A trapped electron with 42 nuclei, in a field

An electron spin 1/2 has H = 900 Sᶻ + Σ A S·I (model values, MHz) with 6 × ²³Na (I = 3/2, A = 40), 12 × ¹⁹F (I = 1/2, A = 20) and 24 × ³⁵Cl (I = 3/2, A = 12). Bound the lowest energy E at M = Sᶻ + Σ Iᶻ = −41/2, 1/2 and 51/2.

Bounds are rounded outwards (lower ones down, upper ones up), and the pieces' minima and the coefficients in Hψ/ψ are rounded down. Gains and percentages come from the printed bounds.

A star of bonds has no sign problem, so by Perron–Frobenius each group's total spin K is maximal in the lowest state, K = (9, 6, 36). Give each a piece A S·K + βSᶻ − μm, with m = Sᶻ + Kᶻ. These sum to H − μM if Σβ = 900 + 2μ, and then E ≥ μM + the sum of their minima. Their lower Breit–Rabi levels are −A/4 − μm − ½√(A²(K+½)² + 2Aβm + β²), or AK/2 ± β/2 − μm in the stretched states m = ±(K+½). With μ = 0, β = (546, 248, 106) gives E ≥ −461.054 − 187.322 − 273.829 = −922.205 at every M.

Barta's bound is E ≥ min Hψ/ψ for any ψ > 0, with the off-diagonal elements made negative. View a group as 2K qubits with n up, and take ψ = Π zⁿ. To the diagonal energy, flip-flops add −Σ|A|z(2K − n)/2 with the electron up, and −Σ|A|n/(2z) with it down.

M = −41/2. The basis state Sᶻ = −1/2, Kᶻ = (9, 6, −35) gives E ≤ −(900 + 40×9 + 20×6 − 12×35)/2 = −480. With μ = −8 the minima are:
  A = 40, β = 190, at m = 5/2: −10 + 20 − ½√(380² + 38000 + 190²) ≥ −223.720
  A = 20, β = 134, at m = −3/2: −5 − 12 − ½√(130² − 8040 + 134²) ≥ −98.878
  A = 12, β = 560, at m = −49/2: −3 − 196 − ½√(438² − 329280 + 560²) ≥ −408.860
So E ≥ −223.720 − 98.878 − 408.860 + 164 = −567.458. With z = (1.75, 1.49, 0.56), Hψ/ψ is at least:
  electron up, Σn = 30: −1056.72 + 55n₁ + 24.9n₂ + 9.36n₃, least at (0, 0, 30): −775.92
  electron down, Σn = 31: 6 − 31.429n₁ − 16.712n₂ − 16.715n₃, least at (18, 0, 13): −777.017
So E ≥ −777.017 by Barta. Diagonalizing 494 states certifies [−551.771, −551.770], with ⟨Kᶻ⟩ ≈ (3.63, −0.64, −23.16).

M = 1/2. The basis state Sᶻ = −1/2, Kᶻ = (9, 6, −14) gives E ≤ −(900 + 40×9 + 20×6 − 12×14)/2 = −606. With μ = −5.7 the minima are:
  A = 40, β = 136, at m = 11/2: −10 + 31.35 − ½√(380² + 59840 + 136²) ≥ −214.625
  A = 20, β = 111.6, at m = 5/2: −5 + 14.25 − ½√(130² + 11160 + 111.6²) ≥ −91.392
  A = 12, β = 641, at m = −19/2: −3 − 54.15 − ½√(438² − 146148 + 641²) ≥ −395.003
So E ≥ −214.625 − 91.392 − 395.003 − 2.85 = −703.87. With z = (2, 2, 2), Hψ/ψ is at least:
  electron up, Σn = 51: −1830 + 60n₁ + 30n₂ + 18n₃, least at (0, 0, 51): −912
  electron down, Σn = 52: 6 − 30n₁ − 15n₂ − 9n₃, least at (18, 12, 22): −912
So E ≥ −912 by Barta. Diagonalizing 494 states certifies [−687.229, −687.228], with ⟨Kᶻ⟩ ≈ (6.05, 2.37, −7.52).

M = 51/2. The basis state Sᶻ = −1/2, Kᶻ = (9, 6, 11) gives E ≤ −(900 + 40×9 + 20×6 + 12×11)/2 = −756. With μ = −4.5 the minima are:
  A = 40, β = 106, at m = 15/2: −10 + 33.75 − ½√(380² + 63600 + 106²) ≥ −210.364
  A = 20, β = 94, at m = 9/2: −5 + 20.25 − ½√(130² + 16920 + 94²) ≥ −88.017
  A = 12, β = 691, at m = 21/2: −3 + 47.25 − ½√(438² + 174132 + 691²) ≥ −414.950
So E ≥ −210.364 − 88.017 − 414.950 − 114.75 = −828.081. With z = (2.78, 5.06, 9.11), Hψ/ψ is at least:
  electron up, Σn = 76: −5549.52 + 75.6n₁ + 60.6n₂ + 60.66n₃, least at (0, 12, 64): −940.08
  electron down, Σn = 77: 6 − 27.195n₁ − 11.977n₂ − 6.659n₃, least at (18, 12, 47): −940.207
So E ≥ −940.207 by Barta. Diagonalizing 469 states certifies [−810.255, −810.254], with ⟨Kᶻ⟩ ≈ (7.73, 4.51, 13.72).

Each bound's distance from the upper end of E's enclosure, relative to that end's gain below the basis state. The last two bounds optimize a log ψ that is quadratic in the n's:
M | gain | pieces | Barta | quadratic, lower | quadratic, upper
−41/2 | 71.77 | 22% | 314% | −558.47 (9.3%) | −551.748 (0.031%)
1/2 | 81.228 | 20% | 277% | −698.88 (14%) | −687.197 (0.038%)
51/2 | 54.254 | 33% | 240% | −823.27 (24%) | −810.214 (0.074%)